NO¹⁴⁺ at a bond length of 0.4: a moment bootstrap for the energy, and which identities to add

An electron moves around two fixed nuclei on the z axis: A, of charge 8, at z = −0.2, and B, of charge 7, at z = 0.2. Its distances are a from A and b from B. E is the ground-state energy. In atomic units, without the constant Coulomb energy between A and B,
  H = −∇²/2 + V, with V = −8/a − 7/b.
A large variational calculation gives E ≈ −51.9251 (computed), and the continuum starts at 0. The task is to prove a lower bound without a basis set.

Use the prolate spheroidal coordinates λ = 5(a + b)/2 and μ = 5(a − b)/2, and let p = λ² − μ², so that λ ≥ 1, −1 ≤ μ ≤ 1 and V = 5μ/p − 75λ/p. The lowest state is unique and has no nodes, so it is a function of λ and μ. With Δ = ∇²,
  |∇λ|² = 25(λ² − 1)/p, |∇μ|² = 25(1 − μ²)/p, ∇λ·∇μ = 0, Δλ = 50λ/p, Δμ = −50μ/p.

Let ψ be the lowest state, ⟨X⟩ the mean of X with weight |ψ|², and g = ∇ ln ψ. For any function f, ⟨f(H − E)⟩ = 0, which after integrating by parts reads
  ⟨f|g|²/2 + f(V − E) − Δf/4⟩ = 0.
For any vector field Y, integrating by parts gives
  ⟨Y·g + div Y/2⟩ = 0,
where div(h∇v) = ∇h·∇v + hΔv. Here Y and ∇f must stay bounded near the charges, have no jumps, and grow at most like a power, so that no boundary term is left. The bootstrap keeps a few of these identities, forgets that they come from a wave function, and allows any probability distribution of the configuration and of g that satisfies them. The bound is the lowest energy of any allowed distribution. An identity that this distribution already satisfies can't improve it alone. One that it violates may not either, if other distributions tie with it. To prove a bound, add the identities with multipliers, so that f and Y become sums. Completing the square in g gives
  ⟨f(V − E) − Δf/4 + div Y/2 − |Y|²/(2f)⟩ ≤ 0, provided that f ≥ 0.
So if the function in these brackets is nowhere negative with E₀ in place of E, then (E − E₀)⟨f⟩ ≥ 0, and E ≥ E₀. “Proved” means that this was verified rigorously for all configurations by Bernstein subdivision. Proved bounds are rounded down, and the gaps and their percentages come from the bounds and E as printed. Limits are for ε → 0⁺, and a vanishing probability can still add to a mean that is large there. The distributions are rounded, so they meet even the kept identities only to within about 3% of their terms.

Each round scans a list of 28 simple identities for single additions, taking each f with its matching Y. It also looks for groups, by adding all the identities up to some degree and, if they gain, dropping the least useful in turn. It sets aside additions that gain too little, are numerically doubtful, or would bring more than 6 new identities or 17 in all. Of the rest it keeps the one with the largest estimate of ln(old gap/new gap)/(n + 1), even if another has a better bound. Here n is the number of identities added, and the gap is to the computed E. Any other additions shown are picked afterwards, and only if their bounds are worse and don't nearly tie. The tests on the distributions also come afterwards, and play no part in the choice.

Start with (1) and (2):
  (1) f = 1: ⟨|g|²⟩/2 + 5⟨μ/p⟩ − 75⟨λ/p⟩ − E = 0.
  (2) Y = ∇λ: ⟨∇λ·g⟩ + 25⟨λ/p⟩ = 0.
With f = 1 and Y = 3.2∇λ, E ≥ −128 is proved, which leaves a gap of 76 to the computed E.
The allowed distribution with the lowest energy is about this one (computed), which no wave function has:
  probability 1 at λ = 1/ε + 1, μ = 0 (far away, in the midplane), with g = −3.2∇λ
  probability 6.4ε at λ = 1, μ = ε − 1 (at A), with g = −3.2∇λ

Round 1. Some of the candidate identities, tested on this distribution with E = −128:
  (3) Y = μ∇μ: ⟨μ∇μ·g⟩ + 25⟨1/p⟩/2 − 75⟨μ²/p⟩/2 = 0.
    Here the left side is 0 + 40 − 120 ≈ −80.
  (4) f = μ: ⟨μ|g|²⟩/2 + 25⟨μ/p⟩/2 − 75⟨λμ/p⟩ + 5⟨μ²/p⟩ − E⟨μ⟩ = 0.
    Here the left side is 0 − 40 + 240 + 16 + 0 ≈ 216.
  (5) Y = μ∇λ: ⟨μ∇λ·g⟩ + 25⟨λμ/p⟩ = 0.
    Here the left side is 0 − 80.0 ≈ −80.0.
  (6) Y = ∇μ: ⟨∇μ·g⟩ − 25⟨μ/p⟩ = 0.
    Here the left side is 0 + 80.0 ≈ 80.0.
Adding identities to those kept so far would give (computed):
  (3): E ≥ −57
  (4) and (5): E ≥ −118
  (6): E ≥ −112
Keep (3). With f = 1 and Y = 1.94∇λ − 1.5μ∇μ, E ≥ −57.4 is proved, which leaves a gap of 5.5.
The allowed distribution with the lowest energy is about this one (computed), which no wave function has:
  probability 1 at λ = 1.29, μ = −0.76 (0.11 from A), with g = −1.94∇λ − 1.14∇μ

Round 2. Some of the candidate identities, tested on this distribution with E = −57.4:
  (7) Y = μ³∇μ: ⟨μ³∇μ·g⟩ + 75⟨μ²/p⟩/2 − 125⟨μ⁴/p⟩/2 = 0.
    Here the left side is 4.9 + 19.9 − 19.2 ≈ 5.6.
  (8) f = λ: ⟨λ|g|²⟩/2 − 25⟨λ/p⟩/2 − 75⟨λ²/p⟩ + 5⟨λμ/p⟩ − E⟨λ⟩ = 0.
    Here the left side is 45 − 15 − 115 − 5 + 74 ≈ −16.
  (9) Y = λ∇λ: ⟨λ∇λ·g⟩ + 75⟨λ²/p⟩/2 − 25⟨1/p⟩/2 = 0.
    Here the left side is −38.2 + 57.4 − 11.5 ≈ 7.7.
  (10) Y = μ²∇μ: ⟨μ²∇μ·g⟩ + 25⟨μ/p⟩ − 50⟨μ³/p⟩ = 0.
    Here the left side is −6.4 − 17.5 + 20.2 ≈ −3.7.
  (11) Y = λ∇μ: ⟨λ∇μ·g⟩ − 25⟨λμ/p⟩ = 0.
    Here the left side is −14.3 + 22.6 ≈ 8.3.
Adding identities to those kept so far would give (computed):
  (7): E ≥ −55.2
  (8) and (9): E ≥ −57.1
  (10): E ≥ −56.2
  (11): E ≥ −55.6
Keep (7). With f = 1 and Y = 1.9∇λ + (0.5μ³ − 1.852μ)∇μ, E ≥ −55.3 is proved, which leaves a gap of 3.4.
The allowed distribution with the lowest energy is about this one (computed), which no wave function has:
  probability 0.85 at λ = 1.3, μ = −0.59 (0.14 from A), with g = −1.9∇λ − 0.99∇μ
  probability 0.15 at λ = 1.3, μ = −1 (on the axis, 0.060 from A), with g = −1.9∇λ − 1.35∇μ

Round 3. Some of the candidate identities, tested on this distribution with E = −55.3:
  (4) as above.
    Here the left side is −21.4 − 7.4 + 57.6 + 2.2 − 36.0 ≈ −5.0.
  (5) as above.
    Here the left side is 19.4 − 19.2 ≈ 0.2.
  (11) as above.
    Here the left side is −13.3 + 19.2 ≈ 5.9.
  (10) as above.
    Here the left side is −3.6 − 14.8 + 17.4 ≈ −1.0.
  (6) as above.
    Here the left side is −10.2 + 14.8 ≈ 4.6.
  (12) Y = λμ∇μ: ⟨λμ∇μ·g⟩ + 25⟨λ/p⟩/2 − 75⟨λμ²/p⟩/2 = 0.
    Here the left side is 7.8 + 13.8 − 21.3 ≈ 0.3.
Adding identities to those kept so far would give (computed):
  (4), (5) and (11): E ≥ −53.2
  (10): E ≥ −55.0
  (6): E ≥ −54.2
  (12): no gain (meaning under about 1% of what is left to gain)
Keep (4), (5) and (11). Leaving one of them out would give, for example (computed):
  (4) and (11) alone: E ≥ −54.3
  (4) and (5) alone: E ≥ −54.6
With f = 1 − 0.18μ and Y = (1.824 − 0.37μ)∇λ + (0.25λ − 1.56μ + 0.3μ³)∇μ, E ≥ −53.29 is proved, which leaves a gap of 1.4.
The allowed distribution with the lowest energy is about this one (computed), which no wave function has:
  probability 0.733 at λ = 1.39, μ = −0.54 (0.17 from A), with g = −1.84∇λ − 1.04∇μ
  probability 0.21 at λ = 1.26, μ = 0.75 (0.10 from B), with g = −1.79∇λ + 0.842∇μ
  probability 0.057 at λ = 1.14, μ = −1 (on the axis, 0.028 from A), with g = −1.86∇λ − 1.31∇μ

Round 4. Some of the candidate identities, tested on this distribution with E = −53.29:
  (6) as above.
    Here the left side is −6.34 + 6.95 ≈ 0.61.
  (9) as above.
    Here the left side is −36.4 + 53.8 − 10.5 ≈ 6.9.
  (13) f = μ²: ⟨μ²|g|²⟩/2 − 25⟨1/p⟩/2 + 75⟨μ²/p⟩/2 − 75⟨λμ²/p⟩ + 5⟨μ³/p⟩ − E⟨μ²⟩ = 0.
    Here the left side is 12.0 − 10.5 + 16.3 − 40.7 − 0.9 + 20.7 ≈ −3.1.
  (14) Y = μ²∇λ: ⟨μ²∇λ·g⟩ + 25⟨λμ²/p⟩ = 0.
    Here the left side is −11.3 + 13.6 ≈ 2.3.
  (15) f = λ²: ⟨λ²|g|²⟩/2 + 25⟨1/p⟩/2 − 75⟨λ²/p⟩/2 − 75⟨λ³/p⟩ + 5⟨λ²μ/p⟩ − E⟨λ²⟩ = 0.
    Here the left side is 54 + 11 − 54 − 142 − 2 + 97 ≈ −36.
  (16) Y = λ²∇μ: ⟨λ²∇μ·g⟩ − 25⟨λ²μ/p⟩ = 0.
    Here the left side is −12.9 + 11.7 ≈ −1.2.
  (17) f = λμ: ⟨λμ|g|²⟩/2 + 5⟨λμ²/p⟩ − 75⟨λ²μ/p⟩ − E⟨λμ⟩ = 0.
    Here the left side is −13.9 + 2.7 + 35.2 − 22.2 ≈ 1.8.
  (18) Y = λμ∇λ: ⟨λμ∇λ·g⟩ + 75⟨λ²μ/p⟩/2 − 25⟨μ/p⟩/2 = 0.
    Here the left side is 12.3 − 17.6 + 3.5 ≈ −1.8.
  (8) as above.
    Here the left side is 40 − 14 − 108 − 2 + 72 ≈ −12.
  (10) as above.
    Here the left side is −1.34 − 6.95 + 8.71 ≈ 0.42.
Adding identities to those kept so far would give (computed):
  (6): E ≥ −53.15
  (9), (13), (14), (15) and (16): E ≥ −52.36
  (17) and (18): no gain
  (8) and (9): E ≥ −52.99
  (10): E ≥ −53.19
Keep (9), (13), (14), (15) and (16). Leaving one of them out would give, for example (computed):
  (9), (13), (15) and (16) alone: E ≥ −52.55
  (9), (13), (14) and (15) alone: E ≥ −52.47
With f = 1 − 0.156μ + 0.02λ² + 0.385μ² and Y = (1.622 + 0.23λ − 0.3μ + 0.7μ²)∇λ + (0.45λ − 1.276μ − 0.12λ² − 0.096μ³)∇μ, E ≥ −52.38 is proved, which leaves a gap of 0.45.
One more round was tried, but did not end in a better proved bound.

With 12 identities, the gap is 0.60% of the first one, and 0.88% of the binding energy.